Two-electron density-matrix bounds for NaBH, (3e, 7o)

The model geometry is Cs, with these bond lengths in Å: Na–B 2.42; B–H 1.23. Angle: H–B–Na 156°. H is the Coulomb Hamiltonian of 3 electrons in the 7 natural orbitals of a ²A′ CASSCF/cc-pVTZ solution, with 7 inner orbitals (6 a′, 1 a″) kept full. This finite model is defined by its integrals in double precision, and its lower bounds say nothing about the continuum.

Orbitals (Cs labels; main atomic weights; outer means beyond the valence shells):
1 (a′): σ(Na–B); B 2s 52%, B 2p 28%
2 (a′): on B; B 2p 85%
3 (a″): B 2pπ
4 (a′): σ*(Na–B); Na 3s 54%, B 2p 13%, non-valence 17%
5 (a′): partly outer
6 (a′): outer
7 (a″): outer B d

The determinant Φ with occupations |2100000⟩ and unpaired spins up lies at −187.0067 hartree. E is H's lowest doublet eigenvalue, in millihartree (mEh) from there, and −E will be called the correlation energy. How closely does each positivity condition bound E, and what does it forbid?

Energy bounds are rounded outwards (lower ones down, upper ones up). The gaps and percentages that follow come from the printed numbers, and are rounded up where marked ≤ and down where marked ≥.

⟨H⟩ is linear in the one- and two-electron density matrices (the moments), so its minimum under conditions that every state obeys is a lower bound, here certified in interval arithmetic. The minimizing moments are called the optimum. With annihilators a, occupations n = a†a and their total N, ⟨B†B⟩ ≥ 0 for any linear combination B of monomials aa (D), a†a† (Q) or a†a (G). For aaa (T1) or a†aa (T2), the three-electron terms cancel in ⟨B†B + BB†⟩ ≥ 0. With S_z = S = 1/2, the sum rules are ⟨X(N↑ − 2)⟩ = ⟨X(N↓ − 1)⟩ = ⟨XS₊⟩ = 0 for X = 1 or a†a. They fix 1 ↑↑, 2 ↑↓ and 0 ↓↓ electron pairs, and 10, 30 and 15 hole pairs. The 923 distinct moments fill blocks of these sizes.
operators | A′ | A″
D, Q, ΔS_z = 0 | 29 | 20
D, Q, ΔS_z = ±1 | 11 | 10
G, ΔS_z = 0 | 58 | 40
G, ΔS_z = ±1 | 29 | 20
T1, ΔS_z = ±1/2 | 75 | 72
T1, ΔS_z = ±3/2 | 15 | 20
T2, ΔS_z = ±1/2 | 260 | 230
T2, ΔS_z = ±3/2 | 75 | 72

H couples Φ by V = 91 mEh to a function with occupations |0120000⟩ that lies Δ = 508 above it, so those two alone reach about Δ/2 − √(V² + Δ²/4) = −16. Full CI (60 ²A′ functions) gives a state Ψ with the leading weights |2100000⟩ 0.939, |0120000⟩ 0.023, |0102000⟩ 0.0089, |1100100⟩ 0.0058, |1010001⟩ 0.0047, |1001100⟩ 0.0039 and occupations 1.901, 0.987, 0.052, 0.029, 0.015, 0.010, 0.005. Ψ proves E ≤ −48.6865 and is numerically exact, so a lower bound's gap to that is its own slack. Among cheaper upper bounds, CISD (40 functions) gives −48.23, with excitations counted by orbital occupations.

In the ladder, Pauli caps each spin orbital at one electron. An eigenvalue is the least value of a condition's mean square over B with coefficients of norm 1, and the last column has those below −10⁻⁵ of the next two conditions, at each optimum.
conditions | E ≥ | gap | gap over −E | seconds | eigenvalues
D | −108.8 | 60.1135 | 123% | 0.7 | Q −0.29, G −0.40
D+Pauli | −108.8 | 60.1135 | 123% | 0.7 | Q −0.29, G −0.40
DQ | −79.7 | 31.0135 | 64% | 0.8 | G −0.071, T1 −0.078
DG | −49.230 | 0.5435 | 1.1% | 1.2 | T1 −0.00066
DQG | −49.230 | 0.5435 | 1.1% | 1.4 | T1 −0.00066, T2 −0.0015
DQG+T1 | −49.146 | 0.4595 | 0.94% | 2.3 | T2 −0.00094
DQG+T2 | −48.6866 | 0.0001 | ≤ 0.00021% | 11 | –
DQG+T1+T2 | −48.6866 | 0.0001 | ≤ 0.00021% | 14 | –

The D+Pauli optimum violates Q, for example on orbitals 1 [σ(Na–B)] and 2 [on B]. Take B₁ = a†₂↑a†₂↓ and B₂ = a†₁↑a†₁↓.
rounded mean of | Ψ | D+Pauli
B₁†B₁ = (1−n₂↑)(1−n₂↓) = 1 − n₂↑ − n₂↓ + n₂↑n₂↓ | 0.015 | 0.195
B₂†B₂ = (1−n₁↑)(1−n₁↓) = 1 − n₁↑ − n₁↓ + n₁↑n₁↓ | 0.038 | 0.148
B₁†B₂ = a₂↓a₂↑a†₁↑a†₁↓ = a†₁↑a†₁↓a₂↓a₂↑ | 0.000 | −0.429
In the last column the cross term's size exceeds the Cauchy–Schwarz limit √(0.195×0.148) = 0.170. For B = B₁ + B₂, ⟨B†B⟩ = 0.195 + 0.148 − 2×0.429 = −0.515, against 0.053 in Ψ. In all, Q closes 48% of the D+Pauli gap. Imposing this 2×2 block alone gives E ≥ −97.0, or 41% of the gain from Q. All of Q on these 2 orbitals gives E ≥ −97.0, or 41% of that gain.

The DQ optimum violates G, for example on orbital 1 [σ(Na–B)]. For B = a†₁↑a₁↓, B†B = (1−n₁↑)n₁↓ = n₁↓ − n₁↑n₁↓ has the mean 0.004 in Ψ, but −0.025 in that optimum. In all, G closes 98% of the DQ gap. Imposing this inequality alone gives E ≥ −76.6, or 10% of the gain from G.

Q adds next to nothing to DG.

T1 closes 15% of the DQG gap. Its eigenvalue −0.00066 at that optimum belongs to B = 0.59 a₃↓a₃↑a₂↑ + 0.35 a₄↓a₄↑a₂↑ − 0.24 a₅↑a₂↓a₁↑ + 0.23 a₂↑a₁↓a₁↑ + 0.22 a₇↑a₃↓a₁↑ + …

The DQG optimum violates T2, for example on orbitals 1 [σ(Na–B)], 2 [on B], 3 [B 2pπ] and 7 [outer B d]. Take B₁ = a†₃↓a₂↑a₁↑ and B₂ = a†₃↓a₇↑a₃↑ (braces are anticommutators).
rounded mean of | Ψ | DQG
{B₁†, B₁} = n₁↑n₂↑(1−n₃↓) + (1−n₁↑)(1−n₂↑)n₃↓ = n₃↓ + n₁↑n₂↑ − n₁↑n₃↓ − n₂↑n₃↓ | 0.9407 | 0.9411
{B₂†, B₂} = n₃↑(1−n₃↓)n₇↑ + (1−n₃↑)n₃↓(1−n₇↑) | 0.0005 | 0.0001
{B₁†, B₂} = [(1−n₃↓) + n₃↓]a†₁↑a†₂↑a₇↑a₃↑ = a†₁↑a†₂↑a₇↑a₃↑ | −0.0216 | −0.0248
In the last column the cross term's size exceeds the Cauchy–Schwarz limit √(0.9411×0.0001) = 0.0097. For B = B₁ + 24B₂, ⟨B†B + BB†⟩ = 0.9411 + 576×0.0001 − 48×0.0248 = −0.1917, against 0.1919 in Ψ. In all, T2 closes 99.98% of the DQG gap. Imposing this 2×2 block alone gives E ≥ −49.201, or 5.3% of the gain from T2. All of T2 on these 4 orbitals gives E ≥ −49.115, or 21% of that gain.

T2 closes 99.98% of the DQG+T1 gap. Its eigenvalue −0.00094 at that optimum belongs to B = 0.62 a†₁↑a₂↑a₁↓ + 0.31 a†₇↑a₃↓a₁↑ + 0.26 a†₄↑a₄↓a₂↑ + 0.25 a†₃↑a₃↓a₂↑ + 0.20 a†₇↑a₆↑a₃↓ + …

The optima's moments, here and above, are uncertified. In this selection, n with no arrow counts both spins, and S is an orbital's spin.
rounded mean of | Ψ | DQG+T1+T2 | DQG+T1 | DQG | DQ
n₁ | 1.901 | 1.901 | 1.900 | 1.900 | 1.864
n₂ | 0.987 | 0.987 | 0.986 | 0.986 | 0.928
n₃ | 0.052 | 0.052 | 0.053 | 0.053 | 0.091
n₄ | 0.029 | 0.029 | 0.029 | 0.030 | 0.053
n₅ | 0.015 | 0.015 | 0.016 | 0.016 | 0.027
n₆ | 0.010 | 0.010 | 0.010 | 0.011 | 0.022
n₇ | 0.005 | 0.005 | 0.006 | 0.006 | 0.015
a†₃↑a†₃↓a₁↓a₁↑ | −0.147 | −0.147 | −0.149 | −0.149 | −0.200
a†₄↑a†₄↓a₁↓a₁↑ | −0.092 | −0.092 | −0.093 | −0.093 | −0.148
a†₆↑a†₆↓a₁↓a₁↑ | −0.038 | −0.038 | −0.038 | −0.038 | −0.049
S₁·S₂ | −0.005 | −0.005 | −0.005 | −0.004 | 0.021

So −48.6866 ≤ E ≤ −48.6865. CISD provably holds at least 48.23/49.230 ≥ 97.9% of the correlation energy by DQG, and 48.23/48.6866 ≥ 99.0% by DQG+T1+T2.